10 to 200 bosons with a Gaussian well with a core in two dimensions

N identical bosons move in the two-dimensional continuum at zero total momentum, with H = Σpᵢ²/2m + Σv(rᵢⱼ) and
v(r) = 45 exp(−(r/0.5)²) − 30 exp(−r²).
Units are ħ = m = 1. Bound ε, the ground-state energy divided by the number of pairs N(N − 1)/2, for N = 10, 25, 80 and 200.

Bounds are rounded outwards (lower ones down, upper ones up), as are the terms that add up to them. Percentages come from the printed numbers.

H is the sum over pairs of h = ap² + v with a = 2/N, so ε is at least h's lowest level (Hall–Post). Averaging over triples or quadruples instead needs the ground state of three or four bosons with ħ²/m = 3a/2 or 2a, which Temple's inequality can enclose. A real state also has a structure factor S(q) = 1 + (N − 1)⟨exp(iq·r)⟩ ≥ 0, which the pair problem ignores. Any φ with a positive Fourier transform makes use of it: Σφ(rᵢⱼ) ≥ −Nφ(0)/2, so ε is at least the lowest level of h − φ, less φ(0)/(N − 1). For φ = Σc exp(−(r/b)²) the condition is Σcb² exp(−b²q²/4) > 0, which is checked for all q. Where S is negative, φ is fitted with up to two, four and six Gaussians, and a fit is shown only if it closes a further 1% of the gap. From above, a Gaussian in which each component of r has variance s gives ε ≤ a/2s + 45/(1 + 8s) − 30/(1 + 2s), and a Hartree state puts every particle in one round orbital of freer shape.

N = 10. At a = 0.2, ε ≥ −9.32. Three bosons could give at most −26.24/3, but no gain was certified. Four bosons could give at most −48.39/6, but no gain was certified. The lowest level of h has S(4.54) ≈ −1.47, which no real state can have. With φ = 46.7 exp(−(r/0.52)²) − 49.8 exp(−(r/0.75)²) + 18.2 exp(−r²) − 1.2 exp(−(r/1.5)²), ε ≥ −7.50 − 13.9/9 ≥ −9.05 (0.3 s). With five Gaussians, ε ≥ −7.53 − 12.4/9 ≥ −8.91 (0.6 s). At s = 0.489, ε ≤ 0.21 − 6.00 = −5.79, and the Hartree state gives −5.99.

N = 25. At a = 0.08, ε ≥ −10.36. Three bosons could give at most −29.86/3, but no gain was certified. Four bosons could give at most −54.81/6, but no gain was certified. The lowest level of h has S(4.67) ≈ −6.64, which no real state can have. With φ = 51.8 exp(−(r/0.43)²) − 26.6 exp(−(r/0.6)²), ε ≥ −8.19 − 25.2/24 ≥ −9.24 (0.2 s). With φ = 77.3 exp(−(r/0.51)²) − 75.8 exp(−(r/0.73)²) + 23.9 exp(−r²) − 1.6 exp(−(r/1.5)²), ε ≥ −7.05 − 23.8/24 ≥ −8.05 (0.4 s). With six Gaussians, ε ≥ −6.92 − 22/24 ≥ −7.84 (0.6 s). At s = 0.476, ε ≤ 0.09 − 6.00 = −5.91, and the Hartree state gives −6.16.

N = 80. At a = 0.025, ε ≥ −11.22. Three bosons could give at most −32.89/3, but no gain was certified. Four bosons could give at most −59.99/6, but no gain was certified. The lowest level of h has S(4.80) ≈ −27.0, which no real state can have. With φ = 55 exp(−(r/0.42)²) − 28.8 exp(−(r/0.58)²), ε ≥ −8.75 − 26.2/79 ≥ −9.09 (0.3 s). With φ = 70.5 exp(−(r/0.5)²) − 59.9 exp(−(r/0.71)²) + 13.5 exp(−(r/0.99)²) − 0.1 exp(−(r/1.4)²), ε ≥ −7.62 − 24/79 ≥ −7.93 (0.8 s). With six Gaussians, ε ≥ −7.12 − 22.3/79 ≥ −7.41 (1.1 s). At s = 0.47, ε ≤ 0.03 − 6.01 = −5.98, and the Hartree state gives −6.26.

N = 200. At a = 0.01, ε ≥ −11.64. The lowest level of h has S(4.86) ≈ −72.9, which no real state can have. With φ = 51.7 exp(−(r/0.41)²) − 25.8 exp(−(r/0.58)²), ε ≥ −9.23 − 25.9/199 ≥ −9.37 (0.6 s). With φ = exp(−(r/0.37)²) + 67.7 exp(−(r/0.53)²) − 57.6 exp(−(r/0.75)²) + 11.9 exp(−(r/1.1)²), ε ≥ −7.66 − 23/199 ≥ −7.78 (1.0 s). With five Gaussians, ε ≥ −7.33 − 22.6/199 ≥ −7.45 (1.4 s). At s = 0.469, ε ≤ 0.02 − 6.01 = −5.99, and the Hartree state gives −6.29.

Summary. The Hall–Post gap runs up to the Hartree bound, so it includes that state's own error. It is relative to the Hartree state's binding energy, and the next column gives the share of it that this step closes.
N | Hall–Post gap | φ | energy per particle
10 | 56% | 12% | [−40.10, −26.95]
25 | 68% | 60% | [−94.08, −73.92]
80 | 79% | 77% | [−292.7, −247.2]
200 | 85% | 78% | [−741.3, −625.8]